A particle in a polyiamond of 35 triangles

·· ▼A ▲B ▼C ▲D ▼E ▲F ·· ▲G
·· ▲H ▼I ▲J ▼K ▲L ▼M ▲N ▼O
▲P ▼Q ▲R ▼S ▲T ▼U ▲V ▼W ··
▼X ▲Y ▼Z ▲a ▼b ▲c ▼d ▲e ▼f
·· ·· ·· ▼g ▲h ▼i ·· ·· ··

These equilateral triangles of side 1 are joined along their common edges. Bound the lowest eigenvalue λ₁ of the continuum −∇² with hard walls. Then enclose the next levels.

Bounds are rounded outwards (lower ones down, upper ones up), and the tabulated levels μ are rounded down. Gaps and ratios come from the printed bounds.

The area is 35√3/4, so Faber–Krahn gives λ₁ ≥ 1.198. Along the three lattice directions, chord lengths ℓ are at most (5, 5, 5) in c; (5, 5, 4) in b and d; (5, 4, 4) in I, J, S, T, V, Z and a. Each chord costs at least π²/ℓ², |∇ψ|² is 2/3 of the three squared derivatives' sum, and no triangle, listed or not, has a smaller Σ1/ℓ² than the first, so λ₁ ≥ (2π²/3)(1/25 + 1/25 + 1/25) ≥ 0.7895.

Crouzeix–Raviart functions are linear on each triangle and match only at edge midpoints. Their lowest level μ obeys μu = 16u − 4s, where s sums u over the other edges of an edge's two triangles. By Collatz–Wielandt, the largest s/u for any positive u on the 43 inner edges bounds μ from below:

edge | u | s | s/u ≤
AB | 19 | 26 + 43 = 69 | 3.632
BC | 26 | 19 + 43 + 33 = 95 | 3.654
BI | 43 | 19 + 26 + 41 + 71 = 157 | 3.652
CD | 33 | 26 + 31 + 62 = 119 | 3.607
DE | 31 | 33 + 62 + 18 = 113 | 3.646
DK | 62 | 33 + 31 + 83 + 81 = 228 | 3.678
EF | 18 | 31 + 34 = 65 | 3.612
FM | 34 | 18 + 66 + 41 = 125 | 3.677
GO | 6 | 21 | 3.500
HI | 41 | 43 + 35 + 71 = 149 | 3.635
HQ | 35 | 41 + 29 + 59 = 129 | 3.686
IJ | 71 | 43 + 41 + 83 + 92 = 259 | 3.648
JK | 83 | 62 + 71 + 92 + 81 = 306 | 3.687
JS | 92 | 71 + 83 + 86 + 99 = 339 | 3.685
KL | 81 | 62 + 83 + 66 + 87 = 298 | 3.680
LM | 66 | 34 + 81 + 87 + 41 = 243 | 3.682
LU | 87 | 81 + 66 + 96 + 77 = 320 | 3.679
MN | 41 | 34 + 66 + 21 + 29 = 150 | 3.659
NO | 21 | 6 + 41 + 29 = 76 | 3.620
NW | 29 | 41 + 21 + 44 = 106 | 3.656
PQ | 29 | 35 + 12 + 59 = 106 | 3.656
PX | 12 | 29 + 14 = 43 | 3.584
QR | 59 | 35 + 29 + 86 + 66 = 216 | 3.662
RS | 86 | 92 + 59 + 66 + 99 = 316 | 3.675
RZ | 66 | 59 + 86 + 38 + 58 = 241 | 3.652
ST | 99 | 92 + 86 + 96 + 91 = 365 | 3.687
TU | 96 | 87 + 99 + 91 + 77 = 354 | 3.688
Tb | 91 | 99 + 96 + 70 + 69 = 334 | 3.671
UV | 77 | 87 + 96 + 44 + 56 = 283 | 3.676
VW | 44 | 29 + 77 + 56 = 162 | 3.682
Vd | 56 | 77 + 44 + 53 + 32 = 206 | 3.679
XY | 14 | 12 + 38 = 50 | 3.572
YZ | 38 | 66 + 14 + 58 = 138 | 3.632
Za | 58 | 66 + 38 + 70 + 39 = 213 | 3.673
ab | 70 | 91 + 58 + 39 + 69 = 257 | 3.672
ag | 39 | 58 + 70 + 15 = 143 | 3.667
bc | 69 | 91 + 70 + 53 + 38 = 252 | 3.653
cd | 53 | 56 + 69 + 38 + 32 = 195 | 3.680
ci | 38 | 69 + 53 + 15 = 137 | 3.606
de | 32 | 56 + 53 + 9 = 118 | 3.688
ef | 9 | 32 | 3.556
gh | 15 | 39 + 15 = 54 | 3.600
hi | 15 | 38 + 15 = 53 | 3.534

So μ ≥ 16 − 4×59/16 = 5/4, from TU and de. Liu's bound 1/λ₁ ≤ 1/μ + (0.1893h)² allows for what such functions miss on triangles of side h. With h = 1 it gives λ₁ ≥ 1.196. From above, take a continuous piecewise linear ψ with these values on the lattice with h = 1/2, where dots lie on the wall:

     ·   ·   ·   ·   ·   ·   ·       ·
       ·   2   5   6   6   4   ·   ·   ·
         ·   7  11  12  10   6   ·   0   ·
       ·   7  13  16  16  12   7   2   ·
     ·   7  13  18  19  17  11   5   ·
   ·   5  11  16  19  18  14   7   ·
 ·   3   7  12  16  17  14   8   ·   ·   ·
   ·   3   6  10  12  12   8   3   1   ·
     ·   ·   ·   6   8   6   ·   ·   ·
               ·   3   3   ·
                 ·   ·   ·

With Σψ² = 5832 and Σψψ′ = 15908 over neighbouring pairs, λ₁ ≤ 32(17496 − 15908)/(17496 + 15908) ≤ 1.522. On finer meshes, the same two methods give:

h | edges | μ | lower | upper | gap/upper | time
1/2 | 191 | 1.3942 | 1.377 | 1.513 | 9.0% | 20 ms
1/4 | 802 | 1.4238 | 1.419 | 1.465 | 3.1% | 40 ms
1/8 | 3284 | 1.4348 | 1.433 | 1.450 | 1.2% | 90 ms
1/16 | 13288 | 1.4389 | 1.4386 | 1.4446 | 0.42% | 1.9 s (also bounding λ₂ to λ₉)

The finest mesh also proves λ₂ ≥ ρ = 3.45. For a normalized trial state u of energy Λ < ρ and a field σ with div σ = −Λu, let η² = ∫|σ − ∇u|². Lehmann–Goerisch gives 1/λ₁ ≤ 1/Λ + ρη²/(Λ²(ρ − Λ)).

degree | triangles | η² | lower | upper Λ | gap/upper | time
2 | 140 | 0.010 | 1.431 | 1.449 | 1.2% | 30 ms
4 | 140 | 0.00235 | 1.4390 | 1.4431 | 0.28% | 40 ms
2 | 256, graded | 0.0015 | 1.4403 | 1.44293 | 0.18% | 30 ms
4 | 372, graded | 1.15×10⁻⁵ | 1.441587 | 1.4416074 | 0.0014% | 80 ms

With λ₆ ≥ 7.42 and five trial states of degree 4, the matrix form of the same bound gives:

level | Liu, h = 1/16 | lower | upper | upper over λ₁'s
2 | 3.452 | 3.45926 | 3.45933 | 2.40
3 | 3.723 | 3.73374 | 3.73389 | 2.59
4 | 5.828 | 5.84217 | 5.84250 | 4.05
5 | 6.628 | 6.64551 | 6.64628 | 4.61